A moment bootstrap for the infinite-U Hubbard model on the square bilayer at n = 3/4

Spin-½ electrons move on an infinite two-dimensional lattice with sites A and B in each cell, and the operators c are projected so that no site is doubly occupied. Each cell's bonds, with the far end's cell offset in brackets, are of two types:
  α: A–A(1,0), B–B(1,0), A–A(0,1), B–B(0,1), with t = 1
  β (between the layers): A–B, with t = 0.5
Each site has five bonds.

  H = −Σ_bonds t T_ij,

with T_ij = Σ_σ (c†_iσ c_jσ + h.c.) and n_i = n_i↑ + n_i↓. There are n = 3/4 electrons per site, or 3/2 per cell, and e is the ground-state energy per site. Which families of operators raise the lower bound on e most?

Bounds on e are rounded outwards (lower ones down, upper ones up), and a tiny safety margin can shift even round values. Gaps and percentages come from the rounded bounds.

For any operators O_a, the matrix ⟨O_a† O_b⟩ is positive semidefinite. The expectation values (moments) of a ground state averaged over the symmetries of H obey this. So the least energy of all symmetric moments that do, and that have the given density, is a lower bound, which a sum of squares certifies. Sites are named by position, so B10 is site B of cell (1,0). The equation of motion
  [c↑(A11), H] = −[c↑(A01) + c↑(A10) + c↑(A12) + c↑(A21)] − 0.5 c↑(B11) + 0.5 n(A11) [c↑(A01) + c↑(A10) + c↑(A12) + c↑(A21)] − (S(A11)·σ [c(A01) + c(A10) + c(A12) + c(A21)])↑ + 0.25 n(A11) c↑(B11) − 0.5(S(A11)·σ c(B11))↑
suggests which O to try, with S_i the spin at i and σ the Pauli matrices.

Positive density matrices on single bonds, kept throughout, give e ≥ −1.1251. At that optimum the amplitudes g = ⟨c†_i↑ c_j↑⟩ around a site have Σg² = 5 × 0.125² ≈ 0.078, within Pauli's limit ⟨n↑⟩(1 − ⟨n↑⟩) = 0.375 × 0.625 ≈ 0.234. Operators are taken from windows: those of radius 0 to 3, counted in bonds, around the site A00 hold 1, 6, 18 and 38 sites. Taking as O every c_i and c†_i in the largest window gives −1.0839. That optimum has Σg² = 4 × 0.125² + 0.084² ≈ 0.070. The site is empty, spin up or spin down with probabilities 0.250, 0.375 and 0.375, and Cauchy–Schwarz limits Σg² to 0.250 × 0.375 ≈ 0.094. With windows of radius 0, 1, 2 and 3 this bound is −1.1251, −1.1251, −1.1188 and −1.0839.

Upper bounds come from trial states. Uncorrelated sites, filled at random, have energy 0. A Fermi sea with one fixed spin direction on each site (a net spin of 0.38 per site) gives e ≤ −0.6719. Separate strips holding 4/5 of the bonds, in matrix-product states of bond dimension 50, give e ≤ −0.5866. A gap is the distance from a lower bound to −0.6719, relative to the energy 0.6719 gained over the uncorrelated sites.

Each round now tries every remaining family and keeps the best. One-site operators fill the window of radius 3, and the others that of radius 2, which has 25 bonds. Here a pair i, j is a bond; l is two bonds from i; ñ_i = n_i − 2/3. Adjoints and all spin components are included. The 5-site ρ is the density matrix of the sites A00 B00 A01 A10 A11. Trials above a size limit were skipped. Each entry is the rise of the rounded lower bound, in percent of the distance 0.4120 from −1.0839 to the upper bound, and 0 stands for anything under 0.05.
family | new moments at first | round 1 | round 2 | round 3
{n_i, S_i, c†_i c_j} | 217 | 35.2 | 0.2 | 0
c_i c_j | 56 | 0 | 2.2 | 0
ñ_i c_j | 144 | 38.0 | 4.1 | kept
S_i c_j | 221 | 61.4 | kept | kept
S_i S_j | 77 | 0 | 0 | 0
ñ_i ñ_j | 30 | 0 | 0 | 0
S_i c_l | 685 | 2.6 | 3.8 | not tried
5-site ρ | 294 | 20.6 | 0.9 | 1.8
Once S_i c_j is in, the gain from c_i c_j grows from 0% to 2.2%. Most of what {n_i, S_i, c†_i c_j} offered in round 1 is also supplied by S_i c_j. Most of what ñ_i c_j offered in round 1 is also supplied by S_i c_j.

In the ladder each row adds to those above it. The last columns are some uncertified means at one optimum. Sums and limits use their unrounded values.
added | moments | largest matrix | seconds for this solve alone | lower bound | gap | T_ij on α | T_ij on β | S_i·S_j on α | S_i·S_j on β | Σg² | its Cauchy–Schwarz limit
bonds only | 7 | 2 | <0.1 | −1.1251 | 67% | 0.500 | 0.500 | −0.164 | −0.166 | 0.078 | 0.094
c_i | 32 | 38 | <0.1 | −1.0839 | 61% | 0.500 | 0.336 | −0.132 | −0.145 | 0.070 | 0.094
S_i c_j | 253 | 88 | 0.5 | −0.8308 | 24% | 0.386 | 0.238 | 0.016 | 0.066 | 0.041 | 0.094
ñ_i c_j | 515 | 138 | 2 | −0.8140 | 21% | 0.377 | 0.236 | 0.030 | 0.064 | 0.039 | 0.094
5-site ρ | 753 | 138 | 2 | −0.8064 | 20% | 0.374 | 0.235 | 0.011 | 0.022 | 0.038 | 0.094

From the bound −0.8064 after round 3, leaving out c_i costs 0.1684; S_i c_j costs 0.1160; ñ_i c_j costs 0.0207; 5-site ρ costs 0.0076.

The gap 0.1345 of the best bound splits among the terms of H by the difference of their uncertified means:
term | coefficient per site | mean in the bound | in the best trial state | part of the gap
T_ij on α bonds | −2 | 0.3738 | 0.3205 | 0.107
T_ij on β bonds | −0.25 | 0.2349 | 0.1238 | 0.028

Result: −0.8064 ≤ e ≤ −0.6719, a gap of 20%.